Six pairs in 12 random-matrix levels, with constant pairing

A grain has 12 twofold levels at ε₁, …, ε₁₂ = 0, 1, 2.2, 3.2, 3.8, 4.9, 6.3, 7.4, 8.4, 10, 10.7, 11. With b_i† creating a pair in level i and n_i = b_i†b_i = 0 or 1, H = Σ 2ε_i n_i − Σ G_ij b_i†b_j, where G_ij = 0.3 for all i and j. Bound the lowest energy E of 12 electrons that are all paired (924 states).

Bounds are rounded outwards (lower ones down, upper ones up). Gaps come from the printed numbers.

The best single filling of six levels gives E ≤ 30.2 − 1.8 = 28.4. Second-order perturbation theory lowers that by 0.3²/2.8 + 0.3²/5 + 0.3²/5 + 0.3²/6.2 + … (36 terms) ≈ 0.310, to 28.090, which the bounds below show to be over E. ⟨H⟩ is linear in the positive matrix P_ij = ⟨b_i†b_j⟩ of trace 6, and a single pair's energies are ≥ −0.50, 1.62, 4.03, 6.05, …, so E ≥ 6·(−0.50) = −3.00. Yang's cap of 6·7/12 = 7/2 on P's eigenvalues gives E ≥ (7/2)·(−0.50) + (5/2)·1.62 ≥ 2.30.

Projected BCS gives E ≤ 27.9584 and diagonalization gives E ≤ 27.9444, a gain of 0.4556 on the single filling, and gaps are shares of that. Minimizing ⟨H⟩ under more and more conditions that every state obeys (⪰ 0 marks a Gram matrix) gives lower bounds:
(1) P ⪰ 0, ⟨n_i⟩ ≤ 1 and Σ⟨n_i⟩ = 6 (78 moments, 30 ms): E ≥ 16.7873, gap 2449%. This optimum has |P(1,2)| = 1.00, above √((1 − ⟨n₁⟩)(1 − ⟨n₂⟩)) = √((1 − 1.00)(1 − 1.00)), which (2) forbids.
(2) Holes, ⟨b_i b_j†⟩ ⪰ 0 (78 moments, 30 ms): E ≥ 27.9285, gap 3.5%.
(3) Positive density matrices for all 66 sets of two levels (144 moments, 0.2 s): E ≥ 27.9285, no gain to these digits.
(4) ⟨n_i n_j⟩ ⪰ 0 and Σ_j ⟨n_i n_j⟩ = 6⟨n_i⟩ (144 moments, 0.2 s): E ≥ 27.9336, gap 2.4%.
(5) The 24 matrices ⟨m b_i†b_j + (1 − m) b_j b_i†⟩ ⪰ 0, with m = n_k or 1 − n_k and i, j ≠ k (144 moments, 0.2 s): E ≥ 27.9336, no gain to these digits.
(6) Both halves of (5) separately, with Σ_(k≠i,j) ⟨n_k b_i†b_j⟩ = 5 P_ij for i ≠ j (804 moments, 0.6 s): E ≥ 27.9372, gap 1.6%.
At (5), dropping (2) gives 27.9131, (3) gives 27.9285 and (4) gives 27.9285.

Some of the moments at some of these optima (uncertified), beside the trial states':
optimum | (1) | (2) | (4) | (6) | projected BCS | diagonalization
⟨n₁⟩ | 1.00 | 1.00 | 1.00 | 1.00 | 1.00 | 1.00
⟨n₃⟩ | 1.00 | 0.99 | 0.99 | 0.99 | 0.99 | 0.99
⟨n₄⟩ | 1.00 | 0.99 | 0.99 | 0.99 | 0.99 | 0.99
⟨n₅⟩ | 1.00 | 0.98 | 0.98 | 0.98 | 0.98 | 0.98
⟨n₆⟩ | 0.65 | 0.95 | 0.95 | 0.95 | 0.96 | 0.96
⟨n₇⟩ | 0.15 | 0.05 | 0.05 | 0.05 | 0.04 | 0.05
⟨n₈⟩ | 0.08 | 0.02 | 0.02 | 0.02 | 0.02 | 0.02
⟨n₉⟩ | 0.05 | 0.01 | 0.01 | 0.01 | 0.01 | 0.01
⟨n₁₀⟩ | 0.03 | 0.01 | 0.01 | 0.01 | 0.01 | 0.01
⟨n₁₂⟩ | 0.02 | 0.005 | 0.004 | 0.004 | 0.004 | 0.004
P(6,1) | 0.80 | 0.01 | 0.01 | 0.01 | 0.01 | 0.01
P(6,5) | 0.80 | 0.03 | 0.03 | 0.03 | 0.02 | 0.03
P(6,7) | 0.32 | 0.17 | 0.17 | 0.16 | 0.13 | 0.16
P(6,8) | 0.23 | 0.10 | 0.09 | 0.09 | 0.09 | 0.09
P(6,12) | 0.12 | 0.04 | 0.04 | 0.04 | 0.04 | 0.04
P's top eigenvalue | 6.00 | 1.15 | 1.13 | 1.13 | 1.12 | 1.13

So E is 27.9372 to 27.9444, with the lower bound from step (6), whose own certificate isn't printed. Other sectors are bounded by separate runs of step (6) and of the trial states. With levels 6 and 7 blocked by single electrons (energy 4.9 + 6.3) and five pairs in the rest, the total is 29.8989 to 29.8998. Breaking that pair changes the energy by 1.9545 to 1.9626, against 1.4 without interaction. With levels 5 and 7 blocked by single electrons (energy 3.8 + 6.3) and five pairs in the rest, the total is 30.9786 to 30.9798. Breaking that pair changes the energy by 3.0342 to 3.0426, against 2.5 without interaction.